A perturbation series with a proved remainder for a linear rotor in an axial field

A linear rotor has H = L² + V with V = gP and P = −cos θ, in units of its rotational constant. E₀ is its lowest energy with L_z = 2. Enclose E₀ for every g ≥ 0.

Bounds are rounded outwards (lower ones down, upper ones up). Percentage gaps come from the rounded numbers as printed.

Writing ψ = f(θ) sin²θ e^(2iϕ) turns H into −∇² + V on f, where ∇²f = f″ + 5f′ cot θ, with weight sin⁵θ, and V gains the constant 6. Put c = cos θ ∈ [−1, 1].

For W = w(c) sin θ, E₀ lies between the extremes of the local energy of exp(−∫W), U = V + div W − W², where div W = 6cw − (1 − c²)dw/dc. Expand W = gW₁ + g²W₂, and make U constant order by order. At order k, div Wₖ must be a source's mean minus that source, where ⟨cⁿ⁺²⟩/⟨cⁿ⟩ = (n + 1)/(n + 7) and odd moments vanish.

Order 1. The source is P = −c, with mean 0. So div W₁ = c and W₁ = (1/6) sin θ.

Order 2. The source is −W₁² = c²/36 − 1/36, with mean 1/252 − 1/36 = −1/42. So div W₂ = 1/252 − c²/36 and W₂ = −(c/252) sin θ.

What remains is U = 6 − g²/42 + g³A − g⁴W₂², with A = −2W₁W₂ = c/756 − c³/756. Now
  756A + 2/5 = −c³ + c + 2/5 = (c + 3/5)²(11/10 − c) + (1/10)(c + 1/5)² ≥ 0
  2/5 − 756A = c³ − c + 2/5 = (c − 3/5)²(c + 11/10) + (1/10)(c − 1/5)² ≥ 0
and as |cⁿ sin θ| ≤ √(nⁿ/(n + 1)ⁿ⁺¹), |W₂| ≤ (1/252)(1/2) ≤ √(1/254016). So
  6 − g²/42 − g³/1890 − g⁴/254016 ≤ E₀ ≤ 6 − g²/42 + g³/1890

At three couplings, the last bounds on E₀ and their gap as a share of the second-order term are
g | lower | upper | numerical (uncertified) | size of that term | gap
1 | 5.97565 | 5.97672 | 5.97623 | 0.0238 | 4.5%
4 | 5.584 | 5.653 | 5.629 | 0.381 | 18%
16 | −2.6 | 2.1 | 1.3 | 6.10 | 77%